Raising a lower bound with batches of operators: one C=S bond and two lone pairs of the molecule CC(C)C=S with its C2–C4 bond stretched to 1.65 Å

The molecule C₄H₈S (SMILES CC(C)C=S, with its heavy atoms numbered from the left), with its C2–C4 bond stretched from 1.49 to 1.65 Å. Bond lengths in Å: C4–S 1.61. We keep 8 electrons in 6 atom-centred combinations of RHF/6-31G orbitals, and freeze the other 40. They are 1 = sp(C4→S), 2 = sp(S→C4), 3 = s(S), 4 = pz(C4), 5 = pz(S), 6 = p(S).

Let a_p and b_p remove an up and a down electron from orbital p, and E_pq = a_p†a_q + b_p†b_q. Then H = Σ h_pq E_pq + ½ Σ (pq|rs) (E_pq E_rs − δ_qr E_ps) is defined by these rounded integrals, with h_pq = h_qp and (pq|rs) = (qp|rs) = (rs|pq). Any others are set to zero. That can drop small repulsion integrals, apart from their mean field, which we add to h. With that and the rounding, this H is only a model of the active space. Energies are in millihartree.
h11 = −3219, h22 = −3475, h33 = −3513, h44 = −2628, h55 = −3153, h66 = −3136, h12 = −534, h13 = −78, h16 = −3, h23 = −298, h26 = −2, h45 = −87
(11|11) = 813, (11|22) = 449, (11|33) = 298, (11|44) = 608, (11|55) = 333, (11|66) = 334, (22|22) = 592, (22|33) = 466, (22|44) = 342, (22|55) = 465, (22|66) = 459, (33|33) = 557, (33|44) = 246, (33|55) = 468, (33|66) = 459, (44|44) = 614, (44|55) = 280, (44|66) = 274, (55|55) = 478, (55|66) = 418, (66|66) = 463
(12|12) = 17, (13|13) = 10, (14|14) = 70, (15|15) = 2, (16|16) = 4, (23|23) = 58, (24|24) = 4, (25|25) = 46, (26|26) = 45, (34|34) = 2, (35|35) = 93, (36|36) = 89, (45|45) = 4, (56|56) = 26
(11|12) = 32, (11|13) = −55, (11|16) = 2, (11|23) = 58, (11|45) = −7, (22|12) = 33, (22|13) = −3, (22|23) = 57, (22|45) = 2, (33|12) = −8, (33|13) = 23, (33|23) = −30, (33|45) = −10, (44|12) = 11, (44|13) = −41, (44|23) = 43, (44|45) = −12, (55|12) = 9, (55|13) = 5, (55|23) = 27, (55|45) = −3, (66|12) = 10, (66|13) = 5, (66|23) = 27, (66|45) = −3
(12|13) = −4, (12|23) = 16, (12|45) = 5, (13|23) = −15, (14|15) = 3, (14|24) = 6, (14|25) = 17, (14|34) = −8, (14|35) = 12, (15|24) = 2, (15|25) = 2, (15|35) = 5, (16|26) = 5, (16|36) = 6, (23|45) = 4, (24|25) = 7, (24|35) = 7, (25|35) = 34, (26|36) = 33, (34|35) = −7

E₀ is the lowest energy of this finite-basis H for 8 electrons with total spin 0. ⟨H⟩ is linear in the moments γ_pq = ⟨E_pq⟩ and Γ(pq|rs) = ⟨E_pq E_rs⟩ − δ_qr γ_ps, the spin-free one- and two-electron reduced density matrices (RDMs). As H is real, we can take the state to be real, with γ_pq = γ_qp and Γ(pq|rs) = Γ(rs|pq) = Γ(qp|sr). Minimizing ⟨H⟩ over all values of the moments that meet a chosen set of necessary conditions is a semidefinite program, and gives a lower bound (the variational 2-RDM method, or bootstrap).

Our operators are the excitations E_pq, the triplet excitations M_pq = √6 b_p†a_q, the singlet pairs S_pq = b_q a_p + b_p a_q, the triplet pairs T_pq = √6 a_q a_p, the hole pairs S† and T†, and c_p = √2 a_p and c†. The square roots only clear fractions. Averaging a state over all directions of its spin leaves γ and Γ unchanged, so we always do so, for trial states too. Then γ and Γ determine the averages of our operators' products.

The N-representability conditions that we impose are:
- Sum rules, two for the number of electrons and one for the total spin: Σ γ_pp = 8, Σ_r Γ(pq|rr) = 7γ_pq and Σ_r Γ(pr|rq) = −2γ_pq.
- Box bounds: 0 ≤ γ_pp ≤ 2, 0 ≤ Γ(pp|qq) ≤ 4, and any other γ is within ±1 and Γ within ±2.
- ⟨A†A⟩ ≥ 0 for each single operator A above.
- The square O†O has ⟨O†O⟩ ≥ 0 for every real combination O of the operators in a chosen basis, so that their moment matrix ⟨A†B⟩ is positive semidefinite. It has a block for each type of operator, and the constant 1 counts as type E. Complete blocks give the P (S, T), Q (S†, T†) and G (E, M) conditions.

This H is small enough to diagonalize, so we do that first. To make a trial state, we take the main kets of the exact lowest state, and optimize and round their amplitudes. This trial state, which we don't normalize, gives an upper bound. In its kets, pq creates the singlet pair a_p†b_q† + a_q†b_p†, and pp creates a_p†b_p†.
ψ = 100|12 33 45 66⟩ + 98|11 33 55 66⟩ + 86|11 33 45 66⟩ + 83|12 33 55 66⟩ + 82|22 33 45 66⟩ + 53|22 33 55 66⟩ + 52|22 33 44 66⟩ + 47|12 33 44 66⟩ + 33|11 33 44 66⟩ + 8|14 25 33 66⟩ − 7|13 22 55 66⟩ − 5|11 22 33 66⟩ − 5|11 22 55 66⟩ − 5|22 44 55 66⟩ − 5|33 44 55 66⟩ − 4|11 22 45 66⟩ − 4|11 23 44 66⟩ − 4|11 23 45 66⟩ + 4|11 23 55 66⟩ − 4|12 44 55 66⟩ − 3|11 44 55 66⟩ + 3|13 22 44 66⟩ − 2|11 22 33 45⟩ − 2|23 44 55 66⟩
Its energy is U ≈ −15970.647, and its correlation energy, counted from the determinant of its most occupied natural orbitals, is 56. The orbitals hold 1.07, 0.94, 2.00, 0.82, 1.18 and 2.00 electrons, each rounded separately. By the gap we mean U minus the lower bound, and by a gain or loss a rise or fall of the lower bound. We also solve with complete blocks beforehand, and use that bound and E₀ to judge our progress and decide when to stop.

We start with these operators in the basis:
Complete blocks: S†, T†
The bound is then −16130.1.

For a large molecule, one solve for each operator is too slow, so here we add batches of up to 5. A candidate is an operator or small group that would give its block a negative eigenvalue at the minimizer, and its square is that of the lowest eigenvector. In each round we shortlist up to 80 candidates, by cheap estimates that use ψ. Choices are made before rounding, and ties or very near ties are broken arbitrarily. Gains, losses and computed bounds follow from the rounded gaps, so a very small gain or loss shows as zero. Moments, matrix entries, weights and other diagnostics are each rounded from unrounded values, so they can disagree in the last digits, or show as zero when small. Numbers are computed in floating point unless they are called proved. Proved bounds are rounded outwards, and the windows between them come from the printed numbers, as do percentages. By the minimizer we mean the optimal moments, taken near their analytic centre if they aren't unique.

If a square averages to −v at the minimizer, forcing it up to zero should raise the bound by about kv²/2, where k is its stiffness. A new operator often gains more than that, since it allows other squares too. One extra solve gives the stiffness of every square: 1/k = gᵀ(∇²Φ)⁻¹g, where g is the gradient of that average with respect to the independent moments, and Φ = −μ Σ log det is the interior-point solver's barrier, summed over the blocks and scalar inequalities, at the central path's point with μ = gap/200.

Candidates can overlap, if they push the minimizer the same way. With C_ij = g_iᵀ(∇²Φ)⁻¹g_j, the overlap of two is C_ij/√(C_ii C_jj), and a batch's joint estimate is the maximum of w·v − wᵀCw/2 over weights w ≥ 0. We fill batches in several ways: by violation per operator, by estimate per operator, by whatever adds most to the joint estimate per operator, and by estimate within each of the two most promising blocks, if that gives a full batch that is new. To offset the factors √6, we divide the violations in blocks M, T and T† by 3 before comparing them. We then solve again for each batch and keep the best. The gains of single candidates and pairs are shown only for comparison, and the pairs are mostly those with the lowest and highest overlaps.

The dual solution is a certificate: it writes ⟨H⟩ as the bound plus nonnegative terms, such as weighted squares. A term's slack is its value in ψ, so the slacks add up to the gap and show where the bound, or ψ, falls short. In a tight certificate, an operator's square can therefore have a large weight only if the operator nearly annihilates ψ. A certificate's split into squares isn't unique, so squares that we quote in different places can come from different splits.

Round 1. The gap is 159.5.
The off-diagonal moments that lower the minimizer's energy most, relative to ψ, are Γ(14|25) = −0.80 (0.02 in ψ; coefficient 34 in ⟨H⟩, counting every term with this moment), γ23 = 0.05 (0.00 in ψ; coefficient −596 in ⟨H⟩) and Γ(14|14) = −0.38 (−0.01 in ψ; coefficient 70 in ⟨H⟩).
The candidates in any of the batches:
add | lowest eigenvector of the enlarged matrix | eigenvalue −v | eigenvector's square in ψ | k | kv²/2 | gain
M14, M15, M41, M42 | 0.6 M42 − 0.6 M15 + 0.4 M14 − 0.4 M41 | −3.1 | 0.20 | 33 | 159 | 36.0
S12, S22, S44, S45 | 0.6 S44 + 0.5 S22 − 0.5 S12 − 0.4 S45 | −2.0 | 0.07 | 63 | 126 | 34.0
Some pairs of them:
one | other | overlap | gain from both
M14, M15, M41, M42 | S12, S22, S44, S45 | 0.83 | 36.4
The batches:
filled by | candidates | sum of estimates | joint estimate | gain
most violated | S12, S22, S44, S45 | 126 | 125 | 34.0
highest estimates | M14, M15, M41, M42 | 159 | 156 | 36.0
best joint estimate | M14, M15, M41, M42 | 159 | 156 | 36.0
We keep M14, M15, M41 and M42. The operator M41 − 1.1 M42 takes an electron from the antibonding combination of sp(C4→S) and sp(S→C4), φ1 − 1.1φ2 (where φ_p is orbital p), which holds only 0.02 electrons. So its square averages to only 0.081 in ψ, against 2.0 for M41 alone. The new certificate has M41 in the square of M42 − 0.72 M15 − 0.62 M41 + 0.54 M14, with weight 5.6, and its cross terms with M41 supply 14 of the coefficient 22 of Γ(12|44) in ⟨H⟩.

Round 2. The gap is 123.5.
Slack in each block or other part of the certificate, leaving out any that rounds to zero: single operators 5, M 3, S† 56, T† 60.
Terms with most slack, taking at most one from each block: the square of T25† + 0.96 T14† + 0.57 T15† + 0.53 T24† + … with weight 60 has 43; the square of S22† + 0.93 S12† + 0.71 S11† − 0.5 S13† + … with weight 53 has 20.
The candidates in any of the batches:
add | eigenvector | −v | in ψ | k | kv²/2 | gain
E11, E22, E44, E55 | 0.6 E44 − 0.5 E22 − 0.4 E55 + 0.4 E11 | −0.40 | 0.59 | 200 | 16 | 12.6
M11, M12 | 0.8 M12 − 0.5 M11 | −0.56 | 0.070 | 33 | 5.2 | 4.9
M34 | 0.7 M34 − 0.5 M42 + 0.4 M15 + 0.3 M41 + … | −0.057 | 0.10 | 250 | 0.4 | 0.7
M35 | 0.6 M35 + 0.5 M42 − 0.4 M15 − 0.4 M41 + … | −0.10 | 0.14 | 120 | 0.6 | 0.8
M54, M55 | 0.9 M54 − 0.4 M55 | −0.59 | 0.017 | 41 | 7.1 | 5.5
S14, S15, S25 | 0.7 S15 − 0.5 S14 − 0.5 S25 | −0.45 | 0.018 | 58 | 5.9 | 5.0
Some pairs of them:
one | other | overlap | gain from both
E11, E22, E44, E55 | S14, S15, S25 | −0.20 | 20.0
M11, M12 | M54, M55 | 0.74 | 5.6
M11, M12 | S14, S15, S25 | 0.86 | 5.1
M54, M55 | S14, S15, S25 | 0.92 | 5.6
The batches:
filled by | candidates | sum of estimates | joint estimate | gain
most violated | S14, S15, S25; M54, M55 | 13.0 | 7.0 | 5.6
highest estimates | E11, E22, E44, E55; M35 | 16.6 | 17 | 13.7
best joint estimate | E11, E22, E44, E55; M34 | 16.4 | 17 | 13.7
block M only | M54, M55; M11, M12; M35 | 12.9 | 7.6 | 6.4
We keep E11, E22, E44, E55 and M35. To see why E11 and E55 go together, note that E11|11 33 55 66⟩ = E55|11 33 55 66⟩. So this ket of ψ is annihilated by E11 − E55. Its square averages to 0.63 in ψ, against 1.6 for E11 alone. The new certificate has E55 in the square of E44 − 0.92 E55 + 0.9 E11 − 0.84 E22, with weight 19.

Round 3. The gap is 109.8.
The candidates in any of the batches:
add | eigenvector | −v | in ψ | k | kv²/2 | gain
E12 | 0.6 E44 + 0.5 E11 − 0.5 E22 − 0.4 E12 + … | −0.21 | 0.21 | 4000 | 88 | 44.4
E21 | 0.5 E55 + 0.5 E22 − 0.5 E11 − 0.4 E21 + … | −0.21 | 0.21 | 1900 | 42 | 28.0
E31 | 0.7 E31 − 0.4 E44 + 0.4 E55 − 0.3 E11 + … | −0.16 | 0.30 | 1400 | 18 | 15.8
E32 | 0.7 E32 + 0.4 E44 − 0.4 E55 + 0.3 E11 + … | −0.16 | 0.29 | 1500 | 19 | 17.7
E45 | 0.6 E44 + 0.5 E11 − 0.5 E55 − 0.4 E45 + … | −0.19 | 0.24 | 2700 | 49 | 22.2
E54 | 0.5 E55 − 0.5 E44 + 0.5 E22 − 0.4 E54 + … | −0.23 | 0.21 | 1200 | 32 | 27.8
M11, M12 | 0.8 M12 − 0.6 M11 | −0.91 | 0.039 | 29 | 12 | 7.4
M12, M21 | 0.7 M12 + 0.7 M21 | −0.88 | 0.066 | 32 | 12 | 7.4
M25 | 0.7 M35 + 0.4 M42 + 0.4 M25 + 0.3 M14 + … | −0.035 | 0.075 | 250 | 0.2 | 0.3
M44, M55 | 0.7 M44 + 0.7 M55 | −0.90 | 0.008 | 30 | 12 | 7.6
S14, S24 | 0.7 S14 − 0.7 S24 | −0.58 | 0.005 | 64 | 11 | 7.2
S15, S25 | 0.7 S25 − 0.7 S15 | −0.52 | 0.011 | 77 | 10 | 6.6
Some pairs of them:
one | other | overlap | gain from both
E12 | E21 | −0.30 | 68.6
E32 | E45 | 0.03 | 36.1
M12, M21 | S14, S24 | 0.88 | 7.5
M44, M55 | S15, S25 | 0.87 | 7.6
The batches:
filled by | candidates | sum of estimates | joint estimate | gain
most violated | S14, S24; S15, S25; E54 | 53 | 45 | 39.3
highest estimates | E12; E45; E21; E54; E32 | 230 | 201 | 83.5
best joint estimate | E12; E21; E31; M11, M12 | 160 | 233 | 85.8
block M only | M12, M21; M44, M55; M25 | 24.2 | 13 | 7.8
We keep E12, E21, E31, M11 and M12. The operator E21 − 1.1 E22 takes an electron from the antibonding combination of sp(C4→S) and sp(S→C4), φ1 − 1.1φ2, which holds only 0.02 electrons. So its square averages to only 0.066 in ψ, against 1.6 for E21 alone. The new certificate has E21 in the square of E12 − 0.96 E11 + 0.84 E22 − 0.44 E21 + …, with weight 113.

Round 4. The gap is 23.95.
Terms with most slack: the square of S25† − 0.76 S14† − 0.34 S15† + 0.24 S24† + … with weight 54 has 6; the square of E12 − 0.96 E11 + 0.84 E22 + 0.73 E31 + … with weight 113 has 5.
Off the diagonal, the energy is lowered most by γ23 = 0.017 (0.001 in ψ; coefficient −596 in ⟨H⟩), Γ(25|53) = −0.06 (−0.01 in ψ; coefficient 68 in ⟨H⟩), Γ(12|22) = 0.42 (0.45 in ψ; coefficient 66 in ⟨H⟩) and Γ(23|23) = −0.06 (−0.02 in ψ; coefficient 58 in ⟨H⟩).
The candidates in any of the batches:
add | eigenvector | −v | in ψ | k | kv²/2 | gain
E13 | 0.5 E31 + 0.5 E12 − 0.5 E11 + 0.09 E13 + … | −0.0069 | 0.015 | 35000 | 0.83 | 1.64
E23, E45, E54 | 0.7 E44 − 0.5 E55 + 0.4 E54 − 0.3 E45 + … | −0.089 | 0.017 | 1600 | 6.3 | 10.31
E32 | 0.7 E32 − 0.5 E31 + 0.4 E11 − 0.3 E12 + … | −0.0038 | 0.018 | 6300 | 0.05 | 0.20
M22 | 0.7 M11 + 0.7 M22 − 0.1 M12 | −0.092 | 0.014 | 280 | 1.2 | 1.58
M22, M45, M55 | 0.6 M11 − 0.5 M45 + 0.5 M22 − 0.4 M55 + … | −0.17 | 0.025 | 380 | 5.5 | 6.27
M44, M54 | 0.9 M54 + 0.4 M44 + 0.09 M12 − 0.08 M11 | −0.17 | 0.030 | 270 | 3.9 | 4.95
M52 | 0.6 M41 − 0.4 M42 − 0.4 M35 + 0.3 M52 + … | −0.019 | 0.065 | 340 | 0.06 | 0.18
S15, S25 | 0.8 S25 − 0.6 S15 | −0.12 | 0.008 | 150 | 1.1 | 1.18
S44, S45 | 0.9 S44 − 0.4 S45 | −0.10 | 0.021 | 120 | 0.60 | 0.84
Some pairs of them:
one | other | overlap | gain from both
E23, E45, E54 | M52 | −0.53 | 11.83
M22, M45, M55 | M44, M54 | 0.81 | 7.28
M22, M45, M55 | S15, S25 | 0.80 | 6.27
M52 | S44, S45 | −0.35 | 1.55
The batches:
filled by | candidates | sum of estimates | joint estimate | gain
most violated | S15, S25; S44, S45; M22 | 2.90 | 1.7 | 1.94
highest estimates | E23, E45, E54; M44, M54 | 10.2 | 6.4 | 12.43
best joint estimate | E23, E45, E54; M52; E13 | 7.19 | 10 | 12.00
block E only | E23, E45, E54; E13; E32 | 7.18 | 6.8 | 10.53
block M only | M44, M54; M22, M45, M55 | 9.4 | 5.7 | 7.28
We keep E23, E45, E54, M44 and M54. The operator E45 − 1.2 E44 takes an electron from the antibonding combination of pz(S) and pz(C4), φ5 − 1.2φ4, which holds only 0.09 electrons. So its square averages to only 0.33 in ψ, against 1.8 for E45 alone. The new certificate has E45 in the square of E44 + 0.62 E54 − 0.57 E55 − 0.37 E45 + …, with weight 78, and its cross terms with E45 supply −58 of the coefficient −174 of γ45 in ⟨H⟩.

Round 5. The gap is 11.52.
Slack by part: E 1.8, M 2.1, S† 5.9, T† 1.7.
Off the diagonal, the energy is lowered most by Γ(25|25) = −0.11 (−0.01 in ψ; coefficient 46 in ⟨H⟩), γ23 = 0.007 (0.001 in ψ; coefficient −596 in ⟨H⟩) and Γ(14|14) = −0.044 (−0.015 in ψ; coefficient 70 in ⟨H⟩).
The candidates in any of the batches:
add | eigenvector | −v | in ψ | k | kv²/2 | gain
1 | 0.5 E11 + 0.5 E44 − 0.3 E12 − 0.5 + … | −0.0010 | 0.0021 | 130000 | 0.07 | 0.35
E13 | 0.6 E44 − 0.4 E31 + 0.4 E54 + 0.2 E13 + … | −0.0022 | 0.0047 | 61000 | 0.15 | 0.29
E14, E25, E51, E52 | 0.5 E52 − 0.5 E51 + 0.5 E14 + 0.5 E25 | −0.14 | 0.017 | 110 | 1.1 | 1.22
M22 | 0.7 M11 + 0.6 M22 − 0.2 M12 + 0.1 M54 + … | −0.045 | 0.014 | 210 | 0.21 | 0.30
M24 | 0.6 M14 + 0.5 M42 + 0.4 M24 − 0.4 M41 + … | −0.064 | 0.023 | 62 | 0.13 | 0.21
M34 | 0.7 M34 − 0.5 M42 + 0.4 M41 + 0.2 M15 + … | −0.039 | 0.028 | 1000 | 0.76 | 0.87
M52 | 0.6 M52 + 0.5 M15 + 0.5 M41 − 0.4 M14 + … | −0.16 | 0.11 | 46 | 0.59 | 0.95
M55 | 0.7 M55 + 0.6 M44 + 0.3 M12 − 0.3 M54 + … | −0.075 | 0.015 | 71 | 0.20 | 0.47
S11, S12, S45, S55 | 0.5 S11 + 0.5 S55 − 0.5 S12 − 0.4 S45 | −0.23 | 0.031 | 41 | 1.1 | 0.84
Some pairs of them:
one | other | overlap | gain from both
1 | M55 | −0.04 | 0.78
M22 | M55 | 0.90 | 0.47
M34 | S11, S12, S45, S55 | −0.26 | 1.73
M52 | S11, S12, S45, S55 | 0.95 | 1.01
The batches:
filled by | candidates | sum of estimates | joint estimate | gain
most violated | S11, S12, S45, S55; M52 | 1.69 | 1.0 | 1.01
highest estimates | M34; M52; M22; M55; E13 | 1.91 | 1.9 | 2.26
best joint estimate | M34; M52; E13; 1; M22 | 1.78 | 1.9 | 2.32
block M only | M34; M52; M22; M55; M24 | 1.89 | 1.8 | 2.08
block E only | E14, E25, E51, E52; E13 | 1.25 | 1.2 | 1.50
We keep the constant, E13, M22, M34 and M52. The operator E13 + 0.9 E23 puts an electron into the bonding combination of sp(C4→S) and sp(S→C4), φ1 + 0.9φ2, which already holds 1.98 electrons. So its square averages to only 0.038 in ψ, against 0.93 for E13 alone. The new certificate has E13 in the square of E44 − 0.73 E31 + 0.71 E54 + 0.33 E23 + 0.23 E13 − 0.22 E21 + …, with weight 50, and its cross terms with E13 supply −5.1 of the coefficient −8 of Γ(12|13) in ⟨H⟩.

Round 6. The gap is 9.20.
Terms with most slack: the square of S33† + 0.67 S66† + 0.63 S55† + 0.46 S12† + … with weight 59 has 2.2; the square of E44 + 0.95 E11 − 0.73 E12 − 0.68 E22 + … with weight 99 has 1.2.
The candidates in any of the batches:
add | eigenvector | −v | in ψ | k | kv²/2 | gain
E32 | 0.7 E32 − 0.5 E31 − 0.3 E55 + 0.2 E11 + … | −0.0041 | 0.0017 | 15000 | 0.13 | 0.26
E41, E51, E52 | 0.9 E52 + 0.4 E41 − 0.3 E51 | −0.015 | 0.0038 | 4900 | 0.55 | 0.46
E61 | 0.8 E61 + 0.4 E22 − 0.3 E55 + 0.3 E11 + … | −0.013 | 0.0018 | 120 | 0.01 | 0.04
M23 | 0.6 M54 + 0.6 M12 − 0.4 M11 + 0.03 M23 + … | −0.0020 | 0.012 | 7600 | 0.02 | 0.04
M31 | 0.5 M54 + 0.5 M31 + 0.4 M12 + 0.4 M22 + … | −0.0075 | 0.0051 | 2200 | 0.06 | 0.09
M33 | 0.6 M33 + 0.6 M11 + 0.5 M22 − 0.08 M12 + … | −0.0054 | 0.0051 | 12000 | 0.17 | 0.23
M51 | 0.6 M52 − 0.6 M51 + 0.4 M15 − 0.2 M14 + … | −0.047 | 0.051 | 90 | 0.10 | 0.20
M55 | 0.7 M55 + 0.5 M44 − 0.3 M22 − 0.3 M11 + … | −0.0085 | 0.014 | 790 | 0.03 | 0.10
S12, S22, S45, S55 | 0.6 S22 + 0.5 S55 − 0.5 S12 − 0.4 S45 | −0.062 | 0.024 | 28 | 0.05 | 0.06
Some pairs of them:
one | other | overlap | gain from both
E32 | M33 | −0.36 | 0.71
E41, E51, E52 | E61 | −0.04 | 0.49
M33 | M55 | 0.51 | 0.25
M51 | S12, S22, S45, S55 | 0.51 | 0.21
The batches:
filled by | candidates | sum of estimates | joint estimate | gain
most violated | M51; S12, S22, S45, S55 | 0.15 | 0.11 | 0.21
highest estimates | E41, E51, E52; M33; E32 | 0.85 | 0.87 | 1.01
best joint estimate | E41, E51, E52; M33; E32 | 0.85 | 0.87 | 1.01
block E only | E41, E51, E52; E32; E61 | 0.69 | 0.68 | 0.80
block M only | M33; M51; M31; M55; M23 | 0.38 | 0.28 | 0.64
We keep E32, E41, E51, E52 and M33. Note that E52|12 33 45 66⟩ = −E41|11 33 55 66⟩ and E52|14 25 33 66⟩ = 2 E41|11 33 55 66⟩. In ψ, |12 33 45 66⟩, |14 25 33 66⟩ and |11 33 55 66⟩ have amplitudes 100, 8 and 98, so they cancel in E52 + 0.86 E41. Its square averages to 0.029 in ψ, against 0.38 for E52 alone. The new certificate has E41 in the square of E52 − 0.46 E51 + 0.37 E41, with weight 43, and its cross terms with E41 supply 32 of the coefficient 34 of Γ(14|52) in ⟨H⟩.

Round 7. The gap is 8.19.
The candidates in any of the batches:
add | eigenvector | −v | in ψ | k | kv²/2 | gain
E14 | 0.9 E52 − 0.4 E51 + 0.3 E41 − 0.08 E14 | −0.0024 | 0.0039 | 30000 | 0.09 | 0.13
E15 | 0.8 E52 − 0.5 E51 + 0.3 E41 − 0.1 E15 | −0.0079 | 0.0091 | 6000 | 0.19 | 0.31
E24 | 0.8 E52 − 0.4 E51 + 0.3 E41 + 0.09 E24 | −0.0036 | 0.0045 | 4500 | 0.03 | 0.09
E25 | 0.8 E52 − 0.5 E51 + 0.2 E41 + 0.1 E25 | −0.0068 | 0.0093 | 3700 | 0.09 | 0.20
E25, E42 | 0.6 E52 − 0.5 E51 − 0.4 E41 + 0.4 E42 + … | −0.025 | 0.013 | 2000 | 0.63 | 1.06
E35 | 0.7 E52 + 0.5 E35 + 0.3 E41 − 0.3 E51 | −0.0016 | 0.0046 | 19000 | 0.02 | 0.06
E42 | 0.5 E51 − 0.5 E52 + 0.5 E41 − 0.5 E42 | −0.0090 | 0.0033 | 7800 | 0.32 | 0.44
E61 | 0.7 E61 + 0.4 E22 − 0.3 E55 + 0.3 E11 + … | −0.016 | 0.0026 | 110 | 0.01 | 0.04
E62 | 0.7 E62 + 0.4 E44 − 0.4 E11 − 0.3 E22 + … | −0.016 | 0.0028 | 85 | 0.01 | 0.04
M32 | 0.5 M12 + 0.5 M32 + 0.4 M54 − 0.4 M33 + … | −0.0031 | 0.0040 | 6900 | 0.03 | 0.13
M43 | 0.7 M34 − 0.7 M35 + 0.2 M41 − 0.05 M43 + … | −0.0043 | 0.0090 | 4600 | 0.04 | 0.08
M45 | 0.6 M12 + 0.5 M54 − 0.4 M11 + 0.4 M45 + … | −0.014 | 0.028 | 880 | 0.09 | 0.16
M51 | 0.6 M52 − 0.6 M51 + 0.4 M15 − 0.2 M14 + … | −0.046 | 0.050 | 99 | 0.10 | 0.26
M53 | 0.9 M34 − 0.4 M35 + 0.06 M53 + 0.03 M42 + … | −0.0031 | 0.0042 | 6300 | 0.03 | 0.06
M66 | 0.7 M66 − 0.4 M11 + 0.4 M54 + 0.3 M12 + … | −0.0018 | 0.0049 | 2000 | <0.01 | 0.03
Some pairs of them:
one | other | overlap | gain from both
E14 | M32 | 0.01 | 0.26
E15 | M51 | 0.90 | 0.38
E24 | E25 | −0.42 | 0.29
E61 | E62 | 0.98 | 0.05
The batches:
filled by | candidates | sum of estimates | joint estimate | gain
most violated | E61; E62; M51; E25, E42 | 0.75 | 0.63 | 1.14
highest estimates | E42; E15; M51; E14; E25 | 0.79 | 0.43 | 1.45
best joint estimate | E42; E15; E35; E61; M66 | 0.54 | 0.51 | 1.16
block E only | E42; E15; E14; E25; E24 | 0.72 | 0.43 | 1.79
block M only | M51; M45; M43; M32; M53 | 0.29 | 0.19 | 0.93
We keep E14, E15, E24, E25 and E42. The operator E25 + 1.1 E15 puts an electron into the bonding combination of sp(S→C4) and sp(C4→S), φ2 + 1.1φ1, which already holds 1.98 electrons. So its square averages to only 0.037 in ψ, against 0.62 for E25 alone. The new certificate has E25 in the square of E25 + 0.59 E14 + 0.55 E15 − 0.15 E51 + …, with weight 52.

Round 8. The gap is 6.40.
Terms with most slack: the square of S33† + 0.8 S66† + 0.6 S12† + 0.48 S22† + … with weight 71 has 1.3; the square of E44 + 0.91 E11 − 0.6 E22 − 0.77 + … with weight 108 has 0.9.
Off the diagonal, the energy is lowered most by γ23 = 0.0036 (0.0009 in ψ; coefficient −596 in ⟨H⟩), Γ(26|26) = −0.038 (−0.007 in ψ; coefficient 45 in ⟨H⟩) and Γ(14|41) = −0.464 (−0.445 in ψ; coefficient 70 in ⟨H⟩).
The candidates in any of the batches:
add | eigenvector | −v | in ψ | k | kv²/2 | gain
E33 | 0.5 E44 − 0.5 E22 − 0.4 E31 + 0.1 E33 + … | −0.000078 | 0.0022 | 710000 | <0.01 | 0.02
E34 | 0.7 E34 − 0.4 E25 − 0.4 E52 + 0.3 E51 + … | −0.0043 | 0.0041 | 17000 | 0.16 | 0.31
E35 | 0.7 E35 + 0.6 E52 + 0.3 E41 − 0.2 E51 + … | −0.0037 | 0.0043 | 21000 | 0.14 | 0.23
E43 | 0.7 E52 − 0.5 E51 + 0.3 E42 − 0.06 E43 + … | −0.0040 | 0.0034 | 20000 | 0.16 | 0.24
E53 | 0.6 E52 − 0.5 E51 + 0.4 E42 + 0.07 E53 + … | −0.0036 | 0.0033 | 19000 | 0.12 | 0.20
E61 | 0.7 E61 + 0.4 E22 − 0.3 E44 − 0.3 E55 + … | −0.019 | 0.0032 | 110 | 0.02 | 0.03
E62 | 0.7 E62 − 0.4 E22 + 0.4 E44 − 0.3 E11 + … | −0.019 | 0.0035 | 82 | 0.01 | 0.03
E65 | 0.7 E65 + 0.5 E14 + 0.5 E25 + 0.1 E15 + … | −0.010 | 0.0027 | 260 | 0.01 | 0.02
M21 | 0.6 M54 + 0.5 M21 − 0.3 M22 + 0.3 M11 + … | −0.018 | 0.0076 | 1400 | 0.23 | 0.43
M31 | 0.8 M33 − 0.5 M31 + 0.3 M11 + 0.3 M22 + … | −0.0032 | 0.0036 | 10000 | 0.05 | 0.15
M43 | 0.7 M35 − 0.4 M41 − 0.4 M34 + 0.04 M43 + … | −0.0037 | 0.012 | 4500 | 0.03 | 0.04
M51 | 0.6 M52 + 0.5 M34 − 0.5 M51 − 0.2 M35 + … | −0.010 | 0.020 | 1600 | 0.08 | 0.11
M61 | 0.7 M61 − 0.4 M11 − 0.4 M54 − 0.3 M22 + … | −0.040 | 0.0081 | 20 | 0.02 | 0.03
M62 | 0.7 M62 + 0.5 M11 + 0.3 M22 − 0.2 M12 + … | −0.043 | 0.0083 | 16 | 0.01 | 0.03
Some pairs of them:
one | other | overlap | gain from both
E61 | M61 | 0.96 | 0.03
E61 | M62 | 0.98 | 0.03
M21 | M51 | −0.24 | 0.68
M61 | M62 | 0.99 | 0.03
The batches:
filled by | candidates | sum of estimates | joint estimate | gain
most violated | E61; E62; M62; M61; E65 | 0.07 | 0.02 | 0.08
highest estimates | M21; E43; E34; E35; E53 | 0.81 | 0.58 | 1.42
best joint estimate | M21; E43; M51; M31; E33 | 0.52 | 0.70 | 1.27
block M only | M21; M51; M31; M43; M61 | 0.41 | 0.50 | 1.21
We keep E34, E35, E43, E53 and M21.

With 39 operators added, the bound is −15975.63 and the gap is 4.98. We stop here to keep the program small.

To judge what completing one block would gain, we can add up kv²/2 over the negative eigenvectors that it would have at the last minimizer:
block | lowest eigenvalue | Σ kv²/2 | gain
E | −0.035 | 0.08 | 0.30
M | −0.10 | 0.44 | 1.14
S | −0.063 | 0.07 | 1.41
T | 0.0023 | 0 | 0.00
Completing every block, which gives all of P, Q and G, would leave a gap of 2.779. Adding the T1 and T2 conditions as well, ⟨O†O + OO†⟩ ≥ 0 for every cubic O, would leave 0.507.

The sum-of-squares certificate for the conditions that we chose, rounded to rational numbers and verified in exact arithmetic, proves E₀ ≥ −15975.64. These are some of its main squares:
weight | operator | slack
269 | E11 + 0.49 E21 + 0.4 E32 − 1.24 + … | 0.5
127 | E22 + 0.5 E12 − 0.47 E44 − 0.68 + … | 0.5
93 | E25 + 0.62 E15 + 0.34 E14 + 0.3 E35 + … | 0.2
41 | E44 − 0.82 E55 + 0.8 E54 − 0.47 E45 + … | 0.4
23 | M22 + 0.69 M12 − 0.6 M21 + 0.45 M33 + … | 0.2
20 | M11 + 0.6 M33 + 0.59 M21 − 0.59 M12 + … | 0.2

With the trial state, we have proved −15975.64 ≤ E₀ ≤ −15970.64, a window of 5.00, or 8.9% of ψ's correlation energy. Our earlier diagonalization gave E₀ ≈ −15971.11, so the lower bound is off by 4.53 and the upper by 0.47.